The band edge of a layered potential

(a) A particle on the line has H = −d²/dx² + V (ħ²/2m = 1). V is periodic, and each period has layers of widths w = (1/2, 1/2, 1/2, 1/2, 1/2) and heights h = (0, 2, 8, 2, 1). Enclose the bottom E₀ of the spectrum.
(b) As in (a), with h = (0, 2, 8, 2, 3).

Bounds are rounded outwards (lower ones down, upper ones up), the free gap is rounded down, and the rank-one test's sum is rounded up. Percentages come from the rounded numbers as printed.

(a) The bottom belongs to a periodic function, and H ≥ V + W′ − W² for any W. The mean of V is μ = (1 + 4 + 1 + 1/2)/(5/2) = 13/5, an upper bound. With W′ = μ − V, W passes the interfaces at 0, 13/10, 8/5, −11/10, −4/5, 0 plus a constant, so centring it gives E₀ ≥ 13/5 − (27/20)² = 311/400 > 0.777.

On one period −d²/dx² ≥ Δ(1 − |1⟩⟨1|), with Δ ≤ 4π²/(Σw)², the free gap, and |1⟩ the normalized constant. By Cauchy–Schwarz, H ≥ E if E < Δ and Σw/(h + Δ − E) ≤ Σw/Δ. Here 16π²/25 > 25/4 = Δ, and E = 9/5 passes the rank-one test: 10/89 + 10/129 + 10/249 + 10/129 + 10/109 ≤ 0.39931 ≤ 2/5. So E₀ ≥ 9/5 = 1.8.

For an upper bound let g be periodic with mean zero and g″ = V − μ, so that ∫Vg = −∫g′². At depth t in each layer, the first-order correction is
  g = 9/20 + t/5 − 13t²/10: ∫g′² = 103/600, ∫g² = 3797/48000
  g = 9/40 − 11t/10 − 3t²/10: ∫g′² = 157/200, ∫g² = 917/48000
  g = −2/5 − 7t/5 + 27t²/10: ∫g′² = 61/200, ∫g² = 6677/48000
  g = −17/40 + 13t/10 − 3t²/10: ∫g′² = 133/200, ∫g² = 1037/48000
  g = 3/20 + t − 4t²/5: ∫g′² = 31/150, ∫g² = 713/12000
In all ∫g′² = 32/15, ∫g² = 191/600 and ∫(V − μ)g² = 213/500. So 1 + (3/4)g gives E₀ ≤ 13/5 + (−2 + 1917/8000)/(5/2 + 573/3200) = 83283/42865 < 1.943.

So 1.800 ≤ E₀ ≤ 1.943, a gap of 21% of the depth below V's mean (0.666). Numerically (uncertified) E₀ ≈ 1.9343. On the same scale the lower bounds 0.777 and 1.800 miss it by 174% and 20%, and the upper bounds 2.600 and 1.943 by 100% and 1.3%.

(b) The mean of V is μ = (1 + 4 + 1 + 3/2)/(5/2) = 3, an upper bound. With W′ = μ − V, W passes the interfaces at 0, 3/2, 2, −1/2, 0, 0 plus a constant, so centring it gives E₀ ≥ 3 − (5/4)² = 23/16 > 1.437.

Here 16π²/25 > 25/4 = Δ, and E = 13/6 passes the rank-one test: 6/49 + 6/73 + 6/145 + 6/73 + 6/85 ≤ 0.3989 ≤ 2/5. So E₀ ≥ 13/6 > 2.166.

At depth t in each layer, the first-order correction is
  g = 7/20 + 3t/5 − 3t²/2: ∫g′² = 21/200, ∫g² = 227/3200
  g = 11/40 − 9t/10 − t²/2: ∫g′² = 403/600, ∫g² = 133/9600
  g = −3/10 − 7t/5 + 5t²/2: ∫g′² = 163/600, ∫g² = 949/9600
  g = −3/8 + 11t/10 − t²/2: ∫g′² = 223/600, ∫g² = 169/9600
  g = 1/20 + 3t/5: ∫g′² = 9/50, ∫g² = 19/800
In all ∫g′² = 8/5, ∫g² = 9/40 and ∫(V − μ)g² = 1/4. So 1 + (3/4)g gives E₀ ≤ 3 + (−3/2 + 9/64)/(5/2 + 81/640) = 4173/1681 < 2.483.

So 2.166 ≤ E₀ ≤ 2.483, a gap of 59% of the depth below V's mean (0.536). Numerically (uncertified) E₀ ≈ 2.4645. On the same scale the lower bounds 1.437 and 2.166 miss it by 192% and 56%, and the upper bounds 3.000 and 2.483 by 100% and 3.5%.